Certifying the spin gap of a 12-site piece of the square lattice in the extended Hubbard model

The sites, with one orbital each, lie on a square grid:

 1   2   3   4   5
     6   7   8   9  10
                11  12

The 15 nearest-neighbour bonds are 1–2–3–4–5, 6–7–8–9–10, 11–12, 2–6, 3–7, 4–8, 5–9, 9–11 and 10–12. The Hamiltonian is H = −t Σ hᵢⱼ + U Σ nᵢ↑nᵢ↓ + V Σ (nᵢ − 1)(nⱼ − 1), where hᵢⱼ = Σσ (c†ᵢσ cⱼσ + h.c.) hops along a bond. Here t = 1, U = 6 and V = 1.5 on the bonds, so energies are in units of t.

For 10 electrons in this finite lattice model, E(S) is the lowest energy with total spin S. Which spin lies lowest, and by how much?

Bounds are rounded outwards (lower ones down, upper ones up). Gaps and ratios come from the rounded numbers.

The one-electron levels are ±2.751, ±2.147, ±1.414, ±0.800, ±0.423 and 0 (twice), so 10 free electrons close a shell below a gap of 0.423. The table has the first four of the six possible spins.

S | multiplets | free electrons | E(S) ≤ (Lanczos vector)
0 | 169,884 | −15.07 | −9.153
1 | 283,140 | −14.65 | −9.044
2 | 141,570 | −13.85 | −8.722
3 | 30,030 | −12.01 | −7.903

The trial states suggest Δ = E(1) − E(0) ≈ 0.109, but a positive lower bound on Δ needs a lower bound on E(1) above −9.153. We minimize ⟨H⟩ over moments for which ⟨A†B⟩ is a positive semidefinite matrix, and verify the dual solution in interval arithmetic. The sector enters as ⟨A†Z⟩ = 0 for Z = Σnᵢ − 10 and the total Sᶻ − S and S⁺, which annihilate a multiplet's top state. Moments are averaged over the symmetry (10↔11). Rung 0 draws A and B from 1, cᵢσ, nᵢ, nᵢ↑nᵢ↓, cᵢ↑cᵢ↓ and the spins Sᵢ, and each later rung adds a family, all together with adjoints, spin-rotated images and i ↔ j.

rung | added | moments | seconds | E(0) ≥ | E(1) ≥ | Δ ≥ | Δ ≤
0 | – | 413 and 758 | 0.9 | −17.011 | −16.939 | −7.786 | 7.967
1 | nᵢ↓cᵢ↑ on the 12 sites | 580 and 1092 | 1.7 | −14.723 | −14.453 | −5.300 | 5.679
2 | c†ᵢσ cⱼσ′ and cᵢσ cⱼσ′ on the 15 bonds | 1452 and 3442 | 22 | −12.203 | −11.899 | −2.746 | 3.159

No rung proves Δ > 0: the last leaves 2.855 between the bounds on E(1), which is 26 times the expected gap. The differences of each rung's two lower bounds, 0.270 and 0.304 from rung 1 on, are only estimates. At rung 1, a rotation-invariant mixture with only ⟨S²⟩ ≥ 2 has 580 moments and gives E(1) ≥ −14.723, a loss of 0.270. Keeping Sᶻ = 1 but dropping the condition on S⁺ gives −14.453, with no loss at these digits.

Some uncertified moments at rung 2, beside the symmetry-averaged trial states', are:

moment | S = 0, optimum | S = 0, trial | S = 1, optimum | S = 1, trial
⟨Sᶻ₁⟩ | 0.000 | 0.000 | 0.215 | 0.078
⟨Sᶻ₂⟩ | 0.000 | 0.000 | 0.031 | −0.032
⟨Sᶻ₃⟩ | 0.000 | 0.000 | 0.066 | 0.185
⟨Sᶻ₄⟩ | 0.000 | 0.000 | 0.058 | 0.007
⟨Sᶻ₅⟩ | 0.000 | 0.000 | 0.101 | 0.028
⟨Sᶻ₆⟩ | 0.000 | 0.000 | 0.098 | 0.025
⟨Sᶻ₇⟩ | 0.000 | 0.000 | 0.059 | −0.028
⟨Sᶻ₈⟩ | 0.000 | 0.000 | 0.074 | 0.046
⟨h₁₂⟩ | 1.091 | 1.193 | 0.944 | 1.169
⟨h₂₃⟩ | 0.816 | 0.722 | 0.834 | 0.677
⟨h₂₆⟩ | 0.874 | 0.749 | 0.878 | 0.766
⟨h₃₄⟩ | 0.893 | 0.939 | 0.868 | 0.922
⟨h₃₇⟩ | 0.792 | 0.519 | 0.791 | 0.520
⟨h₄₅⟩ | 0.969 | 1.042 | 0.927 | 0.990
⟨h₄₈⟩ | 0.797 | 0.534 | 0.795 | 0.515
⟨h₅₉⟩ | 0.849 | 0.715 | 0.827 | 0.784
electrons per orbital at −0.800 | 1.446 | 1.665 | 1.331 | 1.648
electrons per orbital at −0.423 | 1.069 | 0.986 | 1.046 | 0.973
electrons per orbital at 0.000 | 0.646 | 0.627 | 0.730 | 0.638
electrons per orbital at 0.423 | 0.282 | 0.188 | 0.321 | 0.208

For other values of V the first rungs give these lower bounds on Δ.

V | E(0) ≤ | E(1) ≤ | difference | rung 1 | rung 2
0 | −8.254 | −8.137 | 0.117 | −2.064 | −1.894
0.75 | −8.568 | −8.463 | 0.105 | −3.574 | −2.337
3 | −19.465 | −16.545 | 2.920 | −4.550 | 1.187
6 | −61.553 | −49.720 | 11.833 | 4.053 | 10.355